Local energies of the spin-1 XY chain with biquadratic exchange

Each site n ∈ ℤ has a spin Sₙ of length 1 (ħ = 1), and

H = Σₙ [−SˣₙSˣₙ₊₁ − 0.5 SʸₙSʸₙ₊₁ − 0.25 (Sₙ·Sₙ₊₁)²].

Bound the ground-state energy per site, e, by Barta's inequality with Jastrow functions.

Bounds are rounded outwards (lower ones down, upper ones and ⟨H⟩ up), but values after ≈ are rounded to the nearest. Gaps come from the printed bounds.

No off-diagonal element in the z basis is positive. The ground state is then nonnegative, so for any ψ > 0, e is an average of the local energy Hψ/ψ per site over configurations, and at least its minimum. For spins of length s and z component m, put ψ = φ Π √binomial(2s, s + m). A step from m to m ± 1 then contributes s ∓ m in place of a square root. In patterns, +, 0 and − are m = 1, 0 and −1.

For φ = 1 the local energy is −0.75 on the repeated pattern +, −1.25 on 0, −1.75 on +−, −13/12 on ++0, −17/12 on ++− and −1.5 on +0+−, and a search of all patterns finds nothing lower than −1.75.

For φ = Πₙ u^((Sᶻₙ)²), lowering Sᶻₙ and lowering Sᶻₙ₊₁ multiplies φ by u^(−2Sᶻₙ − 2Sᶻₙ₊₁ + 2); lowering Sᶻₙ and raising Sᶻₙ₊₁, by u^(−2Sᶻₙ + 2Sᶻₙ₊₁ + 2); lowering Sᶻₙ twice and raising Sᶻₙ₊₁ twice, by 1 (with the values before the move).

pattern | local energy | at u = 8/7
+ | −0.25 − 0.5u⁻² | −0.6328
0 | −0.5 − 0.75u² | −1.4796
+0 | −1.25 | −1.2500
+− | −0.75 − u⁻² | −1.5156
+0+− | −1 − 0.5u⁻² | −1.3828

Each piece of the local energy depends on at most two consecutive spins, so a configuration is a path through overlapping words, and the lowest is a cycle. The table shows a few, including the lowest from a search of them all, the pattern +−, so e ≥ −97/64 ≈ −1.5156.

A matrix-product state of bond dimension 16 gives e ≤ −1.2735. Each row below optimizes one factor for every product of z components of its type and of even degree. The factors printed above were simplified, so a row of the same type can do better. A gap is the distance to −1.2735 as a fraction of that bound's depth below the infinite-temperature energy of −1/3.

products | factors | e ≥ | gap | some lowest patterns | ⟨H⟩ in ψ | time
one site | 1 | −1.50001 | 24% | 0, +− | −1.234 | 0.01 s
pairs, distance ≤ 1 | 2 | −1.328 | 5.8% | 0, +−0, ++−− | −1.2695 | 0.02 s
pairs, distance ≤ 2 | 3 | −1.306 | 3.5% | 0, +−, ++−− | −1.27300 | 0.02 s
pairs, distance ≤ 3 | 4 | −1.295 | 2.3% | +, 0, +− | −1.27323 | 0.05 s
pairs, distance ≤ 4 | 5 | −1.294 | 2.2% | +, 0, − | not computed | 0.6 s
degree ≤ 4, distance ≤ 2 | 8 | −1.292 | 2.0% | 0, +−, ++−− | −1.27313 | 0.04 s
degree ≤ 4, distance ≤ 3 | 17 | −1.2795 | 0.64% | +, 0, +0−+− | −1.27346 | 0.3 s

So local energies and that state give −1.2795 ≤ e ≤ −1.2735. The lower bound comes from the optimized factors of the row “degree ≤ 4, distance ≤ 3”, by a separate certificate that is not printed. For comparison, locally translation-invariant density matrices on four spins give e ≥ −1.2761 (0.07 s), a gap of 0.0026, which is 2.3 times narrower than the 0.0060 of local energies. Altogether, with those density matrices, −1.2761 ≤ e ≤ −1.2735.